Two-electron density-matrix bounds for ClBeF, (8e, 8o)

The model geometry is linear, with these bond lengths in Å: Be–F 1.39; Be–Cl 1.81. H is the Coulomb Hamiltonian of 8 electrons in the 8 natural orbitals of a ¹A₁ CASSCF/def2-TZVP solution, with 11 inner orbitals (7 a₁, 2 b₁, 2 b₂) kept full. This finite model is defined by its integrals in double precision, and its lower bounds say nothing about the continuum.

Orbitals (C2v labels; main atomic weights; outer means beyond the valence shells):
1 (a₁): σ(Be–Cl); Cl 3p 65%, Cl 3s 17%
2 (a₁): σ on F; F 2p 85%
3 (b₁), 4 (b₂): F 2pπ
5 (b₁), 6 (b₂): partly outer F pπ
7 (a₁): partly outer σ
8 (a₁): σ*(Be–Cl); Be 2p 33%, Be 2s 23%, non-valence 35%

The determinant Φ with occupations |22220000⟩ lies at −573.7912 hartree. E is H's lowest singlet eigenvalue, in millihartree (mEh) from there, and −E will be called the correlation energy. How closely does each positivity condition bound E, and what does it forbid?

Energy bounds are rounded outwards (lower ones down, upper ones up). The gaps and percentages that follow come from the printed numbers, and are rounded down where marked ≥.

⟨H⟩ is linear in the one- and two-electron density matrices (the moments), so its minimum under conditions that every state obeys is a lower bound, here certified in interval arithmetic. The minimizing moments are called the optimum. With annihilators a, occupations n = a†a and their total N, ⟨B†B⟩ ≥ 0 for any linear combination B of monomials aa (D), a†a† (Q) or a†a (G). For aaa (T1) or a†aa (T2), the three-electron terms cancel in ⟨B†B + BB†⟩ ≥ 0. The moments are spin-invariant, and obey the sum rules ⟨X(N − 8)⟩ = ⟨XS_z⟩ = 0 for X = 1 or a†a. So the 8 electrons form 10 singlet and 18 triplet pairs, as do the 8 holes. The 352 distinct moments fill blocks of these sizes.
operators | A₁ | A₂ | B₁ | B₂
D, Q, spin 0 | 16 | 4 | 8 | 8
D, Q, spin 1 | 8 | 4 | 8 | 8
G, spin 0 | 24 | 8 | 16 | 16
G, spin 1 | 24 | 8 | 16 | 16
T1, spin 1/2 | 52 | 32 | 42 | 42
T1, spin 3/2 | 12 | 16 | 14 | 14
T2, spin 1/2 | 160 | 96 | 128 | 128
T2, spin 3/2 | 64 | 48 | 56 | 56

H couples Φ by V = 298 mEh to a function with occupations |22111100⟩ that lies Δ = 3012 above it, so those two alone reach about Δ/2 − √(V² + Δ²/4) = −29. Full CI (492 ¹A₁ functions) gives a state Ψ with the leading weights |22220000⟩ 0.969, |22111100⟩ 0.0058, |21121010⟩ 0.0051, |21210110⟩ 0.0051, |22022000⟩ 0.0033, |22200200⟩ 0.0033 and occupations 1.992, 1.982, 1.981, 1.981, 0.019, 0.019, 0.018, 0.008. Ψ proves E ≤ −110.721 and is numerically exact, so a lower bound's gap to that is its own slack. Among cheaper upper bounds, CISD (51 functions) gives −106.8, CISDT (159 functions) gives −106.9 and CISDTQ (333 functions) gives −110.673.

In the ladder, Pauli caps each spin orbital at one electron. An eigenvalue is the least value of a condition's mean square over B with coefficients of norm 1, and the last column has those below −10⁻⁵ of the next two conditions, at each optimum.
conditions | E ≥ | gap | gap over −E | seconds | eigenvalues
D | −6606 | 6495.279 | 5866% | 0.05 | Q −3.0, G −12
D+Pauli | −4216 | 4105.279 | 3708% | 0.05 | Q −1.0, G −6.0
DQ | −633 | 522.279 | 472% | 0.07 | G −0.80, T1 −0.16
DG | −115.81 | 5.089 | 4.6% | 0.1 | Q −0.012, T1 −0.0096
DQG | −112.517 | 1.796 | 1.6% | 0.1 | T1 −0.00086, T2 −0.0013
DQG+T1 | −112.031 | 1.310 | 1.2% | 0.3 | T2 −0.00039
DQG+T2 | −110.935 | 0.214 | 0.19% | 1.7 | –
DQG+T1+T2 | −110.935 | 0.214 | 0.19% | 1.8 | –

D alone lets orbital 1 [σ(Be–Cl)] hold 3.91 electrons, and Pauli closes 37% of the D gap.

The D+Pauli optimum violates Q, for example on orbital 1 [σ(Be–Cl)]. For B = a†₁↑a†₁↓, B†B = (1−n₁↑)(1−n₁↓) = 1 − n₁↑ − n₁↓ + n₁↑n₁↓ has the mean 0.004 in Ψ, but −0.998 in that optimum. In all, Q closes 87% of the D+Pauli gap. Imposing this inequality alone gives E ≥ −3081, or 32% of the gain from Q.

The DQ optimum violates G, for example on orbitals 3, 4 [F 2pπ] and 5, 6 [partly outer F pπ]. Take B₁ = a†₆↑a₄↑, B₂ = a†₅↓a₃↓ and B₃ = a†₃↑a₅↑.
rounded mean of | Ψ | DQ
B₁†B₁ = n₄↑(1−n₆↑) = n₄↑ − n₄↑n₆↑ | 0.990 | 0.936
B₂†B₂ = n₃↓(1−n₅↓) = n₃↓ − n₃↓n₅↓ | 0.990 | 0.936
B₃†B₃ = (1−n₃↑)n₅↑ = n₅↑ − n₃↑n₅↑ | 0.009 | 0.064
B₁†B₂ = a†₄↑a₆↑a†₅↓a₃↓ = −a†₄↑a†₅↓a₆↑a₃↓ | −0.006 | 0.000
B₁†B₃ = a†₄↑a₆↑a†₃↑a₅↑ = a†₃↑a†₄↑a₆↑a₅↑ | 0.033 | 0.251
B₂†B₃ = a†₃↓a₅↓a†₃↑a₅↑ = a†₃↑a†₃↓a₅↓a₅↑ | −0.059 | −0.247
For B = B₁ − B₂ − 3B₃, the last column gives ⟨B†B⟩ = 0.936 + 0.936 + 9×0.064 − 2×0.000 − 6×0.251 − 6×0.247 = −0.540, against 1.521 in Ψ. In all, G closes 99.7% of the DQ gap. Imposing this 3×3 block alone gives E ≥ −616, or 3.3% of the gain from G. All of G on these 4 orbitals gives E ≥ −533, or 19% of that gain.

The DG optimum violates Q, for example on orbitals 2 [σ on F] and 7 [partly outer σ]. Take B₁ = a†₇↑a†₇↓ and B₂ = a†₂↑a†₂↓.
rounded mean of | Ψ | DG
B₁†B₁ = (1−n₇↑)(1−n₇↓) = 1 − n₇↑ − n₇↓ + n₇↑n₇↓ | 0.9853 | 0.9861
B₂†B₂ = (1−n₂↑)(1−n₂↓) = 1 − n₂↑ − n₂↓ + n₂↑n₂↓ | 0.0037 | 0.0027
B₁†B₂ = a₇↓a₇↑a†₂↑a†₂↓ = a†₂↑a†₂↓a₇↓a₇↑ | −0.0581 | −0.0655
In the last column the cross term's size exceeds the Cauchy–Schwarz limit √(0.9861×0.0027) = 0.0516. For B = B₁ + 11B₂, ⟨B†B⟩ = 0.9861 + 121×0.0027 − 22×0.0655 = −0.1282, against 0.1548 in Ψ. In all, Q closes 65% of the DG gap. Imposing this 2×2 block alone gives E ≥ −115.62, or 5.8% of the gain from Q. All of Q on these 2 orbitals gives E ≥ −115.62, or 5.8% of that gain.

The DQG optimum violates T1, for example on orbitals 1 [σ(Be–Cl)], 7 [partly outer σ] and 8 [σ*(Be–Cl)]. For B = a₈↑a₇↑a₁↓ (braces are anticommutators), {B†, B} = n₁↓n₇↑n₈↑ + (1−n₁↓)(1−n₇↑)(1−n₈↑) = 1 − n₁↓ − n₇↑ − n₈↑ + n₁↓n₇↑ + n₁↓n₈↑ + n₇↑n₈↑ has the rounded mean 0.0000 in Ψ, but −0.0005 in that optimum. In all, T1 closes 27% of the DQG gap. Imposing this inequality alone gives E ≥ −112.483, or 7.0% of the gain from T1. All of T1 on these 3 orbitals gives E ≥ −112.445, or 15% of that gain.

The DQG optimum violates T2, for example on orbitals 1 [σ(Be–Cl)], 2 [σ on F], 7 [partly outer σ] and 8 [σ*(Be–Cl)]. Take B₁ = a†₂↓a₇↑a₁↑ and B₂ = a†₂↓a₈↑a₁↑.
rounded mean of | Ψ | DQG
{B₁†, B₁} = n₁↑(1−n₂↓)n₇↑ + (1−n₁↑)n₂↓(1−n₇↑) = n₂↓ − n₁↑n₂↓ + n₁↑n₇↑ − n₂↓n₇↑ | 0.00735 | 0.00670
{B₂†, B₂} = n₁↑(1−n₂↓)n₈↑ + (1−n₁↑)n₂↓(1−n₈↑) | 0.00029 | −0.00008
{B₁†, B₂} = [n₁↑(1−n₂↓) − (1−n₁↑)n₂↓]a†₇↑a₈↑ = (n₁↑ − n₂↓)a†₇↑a₈↑ | 0.00135 | 0.00137
The last column's −0.00008 for B₂ is already impossible, and the cross term makes it worse. For B = B₁ − 3B₂, ⟨B†B + BB†⟩ = 0.00670 − 9×0.00008 − 6×0.00137 = −0.00224, against 0.00186 in Ψ. In all, T2 closes 88% of the DQG gap. Imposing this 2×2 block alone gives E ≥ −112.481, or 2.3% of the gain from T2. All of T2 on these 4 orbitals gives E ≥ −112.394, or 7.8% of that gain.

T2 closes 84% of the DQG+T1 gap. Its eigenvalue −0.00039 at that optimum belongs to B = 0.32 a†₃↑a₅↑a₂↑ − 0.32 a†₄↑a₆↑a₂↑ − 0.24 n₇↑a₂↑ − 0.21 n₂↑a₇↑ + 0.21 n₅↑a₇↑ + …

The optima's moments, here and above, are uncertified. In this selection, n with no arrow counts both spins, and S is an orbital's spin.
rounded mean of | Ψ | DQG+T1+T2 | DQG+T1 | DQG | DQ
n₁ | 1.992 | 1.992 | 1.992 | 1.992 | 1.992
n₂ | 1.982 | 1.982 | 1.981 | 1.981 | 1.872
n₃, n₄ | 1.981 | 1.981 | 1.981 | 1.980 | 1.873
n₅, n₆ | 0.019 | 0.019 | 0.019 | 0.019 | 0.127
n₇ | 0.018 | 0.019 | 0.019 | 0.019 | 0.126
n₈ | 0.008 | 0.008 | 0.008 | 0.008 | 0.009
a†₅↑a†₅↓a₃↓a₃↑ | −0.059 | −0.059 | −0.059 | −0.060 | −0.247
a†₈↑a†₈↓a₁↓a₁↑ | −0.058 | −0.058 | −0.059 | −0.059 | −0.091
a†₇↑a†₇↓a₂↓a₂↑ | −0.058 | −0.058 | −0.058 | −0.058 | −0.243
S₃·S₅ | −0.008 | −0.008 | −0.008 | −0.008 | 0.000
S₂·S₇ | −0.007 | −0.007 | −0.007 | −0.007 | 0.000

So −110.935 ≤ E ≤ −110.721. CISD provably holds at least 106.8/112.517 ≥ 94.9% of the correlation energy by DQG, and 106.8/110.935 ≥ 96.2% by DQG+T1+T2.